Lehmann's and Ritz's bounds from two functions for a linear rotor in an axial field

(a) A linear rotor has H = L² + V with V = (1/2) cos²θ + (1/2) cos³θ, in units of its rotational constant. E₀ < E₁ < … are its levels among functions of θ alone. Enclose E₀ and E₁ with 2 × 2 matrices.
(b) As in (a), with V = (1/2) cos²θ + cos³θ.
(c) As in (a), with V = (1/2) cos²θ + 2 cos³θ.

Bounds, including those on roots, are rounded outwards (lower ones down, upper ones up). Percentage gaps come from the rounded numbers as printed.

(a) Here ∇²ψ = ψ″ + ψ′ cot θ, with weight sin θ. With c = cos θ ∈ [−1, 1], V = c³/2 + c²/2.

Without V, level n is n(n + 1). Since
  V = c³/2 + c²/2 = (1/2)c²(c + 1) ≥ 0
min–max gives E₂ ≥ 6.

Put K = H − 6, and take χ₁ = 1 and χ₂ = c. Then Kχ₁ = c³/2 + c²/2 − 6 and Kχ₂ = c⁴/2 + c³/2 − 4c. Averaging over the normalized measure, ⟨cⁿ⁺²⟩/⟨cⁿ⟩ = (n + 1)/(n + 3) and odd moments vanish, so ⟨c²⟩ = 1/3, ⟨c⁴⟩ = 1/5, ⟨c⁶⟩ = 1/7 and ⟨c⁸⟩ = 1/9. Then
  A₁₁ = (χ₁, Kχ₁) = ⟨c³/2 + c²/2 − 6⟩ = 1/6 − 6 = −35/6
  A₁₂ = (χ₁, Kχ₂) = ⟨c⁴/2 + c³/2 − 4c⟩ = 1/10
  A₂₂ = (χ₂, Kχ₂) = ⟨c⁵/2 + c⁴/2 − 4c²⟩ = 1/10 − 4/3 = −37/30
  B₁₁ = (Kχ₁, Kχ₁) = ⟨c⁶/4 + c⁵/2 + c⁴/4 − 6c³ − 6c² + 36⟩ = 1/28 + 1/20 − 2 + 36 = 1193/35
  B₁₂ = (Kχ₁, Kχ₂) = ⟨c⁷/4 + c⁶/2 + c⁵/4 − 5c⁴ − 5c³ + 24c⟩ = 1/14 − 1 = −13/14
  B₂₂ = (Kχ₂, Kχ₂) = ⟨c⁸/4 + c⁷/2 + c⁶/4 − 4c⁵ − 4c⁴ + 16c²⟩ = 1/36 + 1/28 − 4/5 + 16/3 = 1448/315
and the overlaps are S = [[1, 0], [0, 1/3]]. A is negative definite, with determinant 3233/450.

Write E = 6 − s. Ritz's det(A + sS) = 0 is 150s² − 1430s + 3233 = 0, with roots of at least 5.8473 and 3.686. Lehmann's det(B + sA) = 0 is 950502s² − 9084796s + 20615493 = 0, with roots of at most 5.851 and 3.707. The latter is Ritz's method for 1/K on the vectors Kχ, and gives lower bounds on E₀ and E₁, since K has no third negative level.

So 0.1490 ≤ E₀ ≤ 0.1527 and 2.2930 ≤ E₁ ≤ 2.3140, gaps of 0.17% and 0.98% of the numerical spacing. The uncertified numerical values are 0.14957 and 2.29861.

(b) With c = cos θ ∈ [−1, 1], V = c³ + c²/2.

Without V, level n is n(n + 1). Since
  V + 1/2 = c³ + c²/2 + 1/2 = (c + 1)[(c − 1/4)² + 7/16] ≥ 0
min–max gives E₂ ≥ 6 − 1/2 = 11/2.

Put K = H − 11/2, and take χ₁ = 1 and χ₂ = c. Then Kχ₁ = c³ + c²/2 − 11/2 and Kχ₂ = c⁴ + c³/2 − 7c/2. Averaging over the normalized measure, ⟨cⁿ⁺²⟩/⟨cⁿ⟩ = (n + 1)/(n + 3) and odd moments vanish, so ⟨c²⟩ = 1/3, ⟨c⁴⟩ = 1/5, ⟨c⁶⟩ = 1/7 and ⟨c⁸⟩ = 1/9. Then
  A₁₁ = (χ₁, Kχ₁) = ⟨c³ + c²/2 − 11/2⟩ = 1/6 − 11/2 = −16/3
  A₁₂ = (χ₁, Kχ₂) = ⟨c⁴ + c³/2 − 7c/2⟩ = 1/5
  A₂₂ = (χ₂, Kχ₂) = ⟨c⁵ + c⁴/2 − 7c²/2⟩ = 1/10 − 7/6 = −16/15
  B₁₁ = (Kχ₁, Kχ₁) = ⟨c⁶ + c⁵ + c⁴/4 − 11c³ − 11c²/2 + 121/4⟩ = 1/7 + 1/20 − 11/6 + 121/4 = 3004/105
  B₁₂ = (Kχ₁, Kχ₂) = ⟨c⁷ + c⁶ + c⁵/4 − 9c⁴ − 9c³/2 + 77c/4⟩ = 1/7 − 9/5 = −58/35
  B₂₂ = (Kχ₂, Kχ₂) = ⟨c⁸ + c⁷ + c⁶/4 − 7c⁵ − 7c⁴/2 + 49c²/4⟩ = 1/9 + 1/28 − 7/10 + 49/12 = 1112/315
and the overlaps are S = [[1, 0], [0, 1/3]]. A is negative definite, with determinant 1271/225.

Write E = 11/2 − s. Ritz's det(A + sS) = 0 is 75s² − 640s + 1271 = 0, with roots of at least 5.3881 and 3.1451. Lehmann's det(B + sA) = 0 is 186837s² − 1610140s + 3249620 = 0, with roots of at most 5.3926 and 3.2254.

So 0.1074 ≤ E₀ ≤ 0.1119 and 2.2746 ≤ E₁ ≤ 2.3549, gaps of 0.21% and 3.7% of the numerical spacing. The uncertified numerical values are 0.10952 and 2.29951.

(c) With c = cos θ ∈ [−1, 1], V = 2c³ + c²/2.

Without V, level n is n(n + 1). Since
  V + 3/2 = 2c³ + c²/2 + 3/2 = (c + 1)[2(c − 3/8)² + 39/32] ≥ 0
min–max gives E₂ ≥ 6 − 3/2 = 9/2.

Put K = H − 9/2, and take χ₁ = 1 and χ₂ = c. Then Kχ₁ = 2c³ + c²/2 − 9/2 and Kχ₂ = 2c⁴ + c³/2 − 5c/2. Averaging over the normalized measure, ⟨cⁿ⁺²⟩/⟨cⁿ⟩ = (n + 1)/(n + 3) and odd moments vanish, so ⟨c²⟩ = 1/3, ⟨c⁴⟩ = 1/5, ⟨c⁶⟩ = 1/7 and ⟨c⁸⟩ = 1/9. Then
  A₁₁ = (χ₁, Kχ₁) = ⟨2c³ + c²/2 − 9/2⟩ = 1/6 − 9/2 = −13/3
  A₁₂ = (χ₁, Kχ₂) = ⟨2c⁴ + c³/2 − 5c/2⟩ = 2/5
  A₂₂ = (χ₂, Kχ₂) = ⟨2c⁵ + c⁴/2 − 5c²/2⟩ = 1/10 − 5/6 = −11/15
  B₁₁ = (Kχ₁, Kχ₁) = ⟨4c⁶ + 2c⁵ + c⁴/4 − 18c³ − 9c²/2 + 81/4⟩ = 4/7 + 1/20 − 3/2 + 81/4 = 678/35
  B₁₂ = (Kχ₁, Kχ₂) = ⟨4c⁷ + 2c⁶ + c⁵/4 − 14c⁴ − 7c³/2 + 45c/4⟩ = 2/7 − 14/5 = −88/35
  B₂₂ = (Kχ₂, Kχ₂) = ⟨4c⁸ + 2c⁷ + c⁶/4 − 10c⁵ − 5c⁴/2 + 25c²/4⟩ = 4/9 + 1/28 − 1/2 + 25/12 = 130/63
and the overlaps are S = [[1, 0], [0, 1/3]]. A is negative definite, with determinant 679/225.

Write E = 9/2 − s. Ritz's det(A + sS) = 0 is 75s² − 490s + 679 = 0, with roots of at least 4.5385 and 1.9947. Lehmann's det(B + sA) = 0 is 99813s² − 699076s + 1113012 = 0, with roots of at most 4.5567 and 2.4472.

So −0.0567 ≤ E₀ ≤ −0.0385 and 2.0528 ≤ E₁ ≤ 2.5053, gaps of 0.77% and 19% of the numerical spacing. The uncertified numerical values are −0.04674 and 2.30195.